From D towards DQG, one inequality at a time: singlet difluorocarbene (CF₂), (10e, 8o)

The model geometry, chosen for the singlet, is C2v, with these bond lengths in Å: each C–F 1.29. Angle: F1–C–F2 105°. H is the Coulomb Hamiltonian of 10 electrons in the 8 natural orbitals of a ¹A₁ CASSCF/cc-pVDZ solution, with 7 inner orbitals (4 a₁, 3 b₂) kept full. This finite model is defined by its integrals in double precision, and its lower bounds say nothing about the continuum.

Orbitals (C2v labels; main atomic weights):
1 (a₁): on C; C 2s 67%, F 2p 19%
2 (b₁): π(C–F); F 2p 81%, C 2p 18%
3 (a₂): nonbonding π; F 2p 100%
4 (a₁): σ(C–F); F 2p 62%, C 2p 33%
5 (b₂): σ(C–F); F 2p 74%, C 2p 22%
6 (b₁): π*(C–F); C 2p 73%, F 2p 16%, non-valence 11%
7 (a₁): σ*(C–F); C 2p 36%, F 2p 22%, C 2s 22%, non-valence 12%
8 (b₂): σ*(C–F); C 2p 60%, F 2p 18%, non-valence 14%

The determinant Φ with occupations |22222000⟩ lies at −236.6690 hartree. E is H's lowest singlet eigenvalue, in millihartree (mEh) from there, and −E will be called the correlation energy. Starting from the D lower bound, how much does each short violated inequality of type Q or G buy?

Energy bounds are rounded outwards (lower ones down, upper ones up). The gaps and percentages that follow come from the printed numbers.

⟨H⟩ is linear in the one- and two-electron density matrices (the moments), so its minimum under conditions that every state obeys is a lower bound, here certified in interval arithmetic. The minimizing moments are called the optimum. With annihilators a, occupations n = a†a and their total N, ⟨B†B⟩ ≥ 0 for any linear combination B of monomials aa (D), a†a† (Q) or a†a (G). The moments are spin-invariant, and obey the sum rules ⟨X(N − 10)⟩ = ⟨XS_z⟩ = 0 for X = 1 or a†a.

Full CI (318 ¹A₁ functions) gives a state Ψ with the leading weights |22222000⟩ 0.958, |22211011⟩ 0.0062, |22121110⟩ 0.0054, |21221101⟩ 0.0041, |21212110⟩ 0.0040, |22112101⟩ 0.0039 and occupations 1.993, 1.986, 1.983, 1.977, 1.975, 0.035, 0.027, 0.023. Ψ proves E ≤ −99.79 and is numerically exact, so a lower bound's gap to that is its own slack. D gives E ≥ −12227.7, a gap of 12153% of the correlation energy, and DQG gives E ≥ −106.84 (7.1%, in 0.2 s). Each step below finds a few monomials that expose a violation in the last optimum, imposes the condition on all their combinations (a small block of its matrix), and minimizes again. Progress is given as a share of the way from D to DQG. Moments are uncertified, and those of the D optimum include the occupations 0.556, 0.002, 0.002, 3.700, 4.535, 0.000, 0.742, 0.463.

Step 1. The optimum violates G on orbitals 4, 5 [σ(C–F)]. Take B₁ = a†₄↑a₅↓ and B₂ = a†₅↑a₄↓.
rounded mean of | Ψ | D
B₁†B₁ = (1−n₄↑)n₅↓ = n₅↓ − n₄↑n₅↓ | 0.008 | −1.079
B₂†B₂ = n₄↓(1−n₅↑) = n₄↓ − n₄↓n₅↑ | 0.009 | −1.497
B₁†B₂ = a†₅↓a₄↑a†₅↑a₄↓ = −a†₅↑a†₅↓a₄↓a₄↑ | −0.004 | 5.020
The last column's −1.497 for B₂ is already impossible, and the cross term makes it worse. For B = B₁ − B₂, ⟨B†B⟩ = −1.079 − 1.497 − 2×5.020 = −12.616, against 0.025 in Ψ. Then E ≥ −10929.9, up by 1297.8, and 11% of the way.

Step 2. The optimum violates G on orbitals 3 [nonbonding π] and 5 [σ(C–F)]. For B = a†₅↑a₃↑, B†B = n₃↑(1−n₅↑) = n₃↑ − n₃↑n₅↑ has the mean 0.011 in Ψ, but −2.851 in that optimum. Then E ≥ −10884.6, up by 45.3, and 11% of the way.

Step 3. The optimum violates G on orbitals 2 [π(C–F)] and 5 [σ(C–F)]. For B = a†₅↑a₂↓, B†B = n₂↓(1−n₅↑) = n₂↓ − n₂↓n₅↑ has the mean 0.011 in Ψ, but −2.735 in that optimum. Then E ≥ −10798.1, up by 86.5, and 12% of the way.

Step 4. The optimum violates G on orbitals 2 [π(C–F)], 3 [nonbonding π] and 4, 5 [σ(C–F)]. Take B₁ = a†₄↑a₃↓ and B₂ = a†₅↑a₂↓.
rounded mean of | Ψ | after step 3
B₁†B₁ = n₃↓(1−n₄↑) = n₃↓ − n₃↓n₄↑ | 0.010 | 0.073
B₂†B₂ = n₂↓(1−n₅↑) = n₂↓ − n₂↓n₅↑ | 0.011 | 0.000
B₁†B₂ = a†₃↓a₄↑a†₅↑a₂↓ = −a†₃↓a†₅↑a₄↑a₂↓ | 0.001 | −3.002
In the last column B₂ has a mean square of about zero, which by Cauchy–Schwarz leaves no room for such a cross term. For B = B₁ + B₂, ⟨B†B⟩ = 0.073 + 0.000 − 2×3.002 = −5.931, against 0.023 in Ψ. Then E ≥ −9712.8, up by 1085.3, and 21% of the way.

Step 5. The optimum violates G on orbitals 2 [π(C–F)] and 3 [nonbonding π]. Take B₁ = a†₂↑a₃↓ and B₂ = a†₃↑a₂↓.
rounded mean of | Ψ | after step 4
B₁†B₁ = (1−n₂↑)n₃↓ = n₃↓ − n₂↑n₃↓ | 0.007 | −0.461
B₂†B₂ = n₂↓(1−n₃↑) = n₂↓ − n₂↓n₃↑ | 0.008 | −0.692
B₁†B₂ = a†₃↓a₂↑a†₃↑a₂↓ = −a†₃↑a†₃↓a₂↓a₂↑ | −0.003 | 3.593
The last column's −0.692 for B₂ is already impossible, and the cross term makes it worse. For B = B₁ − B₂, ⟨B†B⟩ = −0.461 − 0.692 − 2×3.593 = −8.339, against 0.021 in Ψ. Then E ≥ −8643.4, up by 1069.4, and 30% of the way.

Step 6. The optimum violates G on orbital 5 [σ(C–F)]. For B = a†₅↑a₅↓, B†B = (1−n₅↑)n₅↓ = n₅↓ − n₅↑n₅↓ has the mean 0.008 in Ψ, but −2.301 in that optimum. Then E ≥ −8562.7, up by 80.7, and 30% of the way.

Step 7. The optimum violates G on orbitals 3 [nonbonding π] and 5 [σ(C–F)]. For B = a†₅↑a₃↓, B†B = n₃↓(1−n₅↑) = n₃↓ − n₃↓n₅↑ has the mean 0.011 in Ψ, but −1.649 in that optimum. Then E ≥ −8341.8, up by 220.9, and 32% of the way.

Step 8. The optimum violates G on orbitals 4, 5 [σ(C–F)] and 7 [σ*(C–F)]. Take B₁ = a†₇↑a₅↑ and B₂ = a†₄↑a₅↑.
rounded mean of | Ψ | after step 7
B₁†B₁ = n₅↑(1−n₇↑) = n₅↑ − n₅↑n₇↑ | 0.981 | −0.128
B₂†B₂ = (1−n₄↑)n₅↑ = n₅↑ − n₄↑n₅↑ | 0.011 | −0.406
B₁†B₂ = −n₅↑a†₄↑a₇↑ | 0.000 | 1.326
The last column's −0.406 for B₂ is already impossible, and the cross term makes it worse. For B = B₁ − B₂, ⟨B†B⟩ = −0.128 − 0.406 − 2×1.326 = −3.186, against 0.992 in Ψ. Then E ≥ −8305.6, up by 36.2, and 32% of the way.

Step 9. The optimum violates G on orbitals 3 [nonbonding π] and 4 [σ(C–F)]. For B = a†₃↑a₄↑, B†B = (1−n₃↑)n₄↑ = n₄↑ − n₃↑n₄↑ has the mean 0.008 in Ψ, but −1.264 in that optimum. Then E ≥ −8236.3, up by 69.3, and 33% of the way.

Step 10. The optimum violates G on orbitals 2 [π(C–F)], 3 [nonbonding π] and 4, 5 [σ(C–F)]. Take B₁ = a†₂↑a₄↓ and B₂ = a†₃↑a₅↓.
rounded mean of | Ψ | after step 9
B₁†B₁ = (1−n₂↑)n₄↓ = n₄↓ − n₂↑n₄↓ | 0.006 | −0.105
B₂†B₂ = (1−n₃↑)n₅↓ = n₅↓ − n₃↑n₅↓ | 0.007 | −0.253
B₁†B₂ = a†₄↓a₂↑a†₃↑a₅↓ = −a†₃↑a†₄↓a₅↓a₂↑ | 0.001 | −0.984
The last column's −0.253 for B₂ is already impossible, and the cross term makes it worse. For B = B₁ + B₂, ⟨B†B⟩ = −0.105 − 0.253 − 2×0.984 = −2.326, against 0.015 in Ψ. Then E ≥ −7949.2, up by 287.1, and 35% of the way.

Some later steps, taken in the same way:
step | type | the block's lowest eigenvalue | E ≥ | of the way | gap over −E
15 | G | −0.75 | −7508.6 | 39% | 7424%
20 | Q | −0.48 | −7239.8 | 41% | 7155%
30 | G | −0.53 | −6543.8 | 47% | 6458%
40 | G | −0.59 | −5944.6 | 52% | 5857%

At step 10, withdrawing the block of step 1, 2, 3, 4, 5, 6, 7, 8, 9 or 10 would cost 446.2, under 0.1, under 0.1, 535.6, 817.5, 397.9, 3.1, 365.0, 34.3 or 287.1 mEh. After step 40, the whole matrices still have an eigenvalue of −1.2 in Q and −6.2 in G.